Building the Kantorovich potential of three electrons on 7 sites of a diamond lattice

A finite lattice model has three electrons, at most one per site. With coordinates in units of 1/√3, the sites are A (1,1,0), B (2,0,1), C (0,2,1), D (4,2,1), E (3,1,2), F (4,0,3), G (2,2,3). The screened pair energy 120 exp(−r/5)/r is rounded to w = 98, 53, 43, 33, 29, 24 at squared distances r² = 1, 8/3, 11/3, 16/3, 19/3, 8. The mean occupations are ρ = A 0.9, B 0.4, C 0.9, D 0.3, E 0.2, F 0.1, G 0.2. A plan is a mixture of configurations (lists of occupied sites) with these means, and V is the least mean repulsion of any plan. No quantum state with these occupations has less.

The pair energies are
   B  C  D  E  F  G
A 98 98 43 53 29 43
B    53 53 98 53 53
C       33 43 24 53
D          98 53 53
E             98 98
F                53

Given any potential u on the sites, call a configuration's repulsion minus its sum of u its net energy. If c is the lowest of the 35 net energies, averaging gives V ≥ c + Σ u_i ρ_i. Start from u = 0. The lowest configuration is CDF, so V ≥ c = 33 + 24 + 53 = 110.

If every lowest configuration has at most k electrons in a set S, but ρ(S) > k, raising u on S by δ gains δ(ρ(S) − k), until a fuller configuration ties. Each step scans many sets for an S with a large gain. It lists the configurations that are lowest, then one that ties with them soonest and its present net energy.
1. S = ACE has ρ = 2 but gets 1 from CDF. ACF has 2 there, at 151, so δ = 41. Now u = (41, 0, 41, 0, 41, 0, 0), c = 69, V ≥ 151.
2. S = AB has ρ = 1.3 but gets at most 1 from ACF, CDF. ABF has 2 there, at 180 − 41 = 139, so δ = 70. Now u = (111, 70, 41, 0, 41, 0, 0), c = −1, V ≥ 172.
3. S = BCDG has ρ = 1.8 but gets 1 from ABF, ACF. ABD has 2 there, at 194 − 111 − 70 = 13, so δ = 14. Now u = (111, 84, 55, 14, 41, 0, 14), c = −15, V ≥ 183.2.
4. S = ABC has ρ = 2.2 but gets 2 from ABD, ABF, ABG, ACF. ABC has 3 there, at 249 − 111 − 84 − 55 = −1, so δ = 14. Now u = (125, 98, 69, 14, 41, 0, 14), c = −43, V ≥ 186.
5. S = ACDG has ρ = 2.3 but gets at most 2 from ABC, ABD, ABF, ABG, ACF. ACD has 3 there, at 174 − 125 − 69 − 14 = −34, so δ = 9. Now u = (134, 98, 78, 23, 41, 0, 23), c = −61, V ≥ 188.7.
6. S = CG has ρ = 1.1 but gets at most 1 from ABC, ABD, ABG, ACD, ACF. ACG has 2 there, at 194 − 134 − 78 − 23 = −41, so δ = 20. Now u = (134, 98, 98, 23, 41, 0, 43), c = −81, V ≥ 190.7.
7. S = E has ρ = 0.2 but gets none from ABC, ABG, ACD, ACF, ACG. ACE has 1 there, at 194 − 134 − 98 − 41 = −79, so δ = 2. Now u = (134, 98, 98, 23, 43, 0, 43), c = −81, V ≥ 191.1.
8. S = BCDEFG has ρ = 2.1 but gets 2 from ABC, ABG, ACD, ACE, ACF, ACG. BCD has 3 there, at 139 − 98 − 98 − 23 = −80, so δ = 1. Now u = (134, 99, 99, 24, 44, 1, 44), c = −83, V ≥ 191.2.

The lowest configurations can now be mixed into ρ, and such a plan attains the bound:
probability | configuration | repulsion | sum of u
0.2 | ABC | 98 + 98 + 53 = 249 | 332
0.2 | ACD | 98 + 43 + 33 = 174 | 257
0.2 | ACE | 98 + 53 + 43 = 194 | 277
0.1 | ABG | 98 + 43 + 53 = 194 | 277
0.1 | ACF | 98 + 29 + 24 = 151 | 234
0.1 | ACG | 98 + 43 + 53 = 194 | 277
0.1 | BCD | 53 + 53 + 33 = 139 | 222
Hence V = 0.2·249 + 0.2·174 + 0.2·194 + 0.1·194 + 0.1·151 + 0.1·194 + 0.1·139 = 191.2, which is 40.54 below the mean field, Σ_{i<j} w_ij ρ_i ρ_j = 231.74. Relative to that 40.54, the gap was 200% initially, 47% after step 2, 13% after step 4, 1.2% after step 6 and 0.25% after step 7.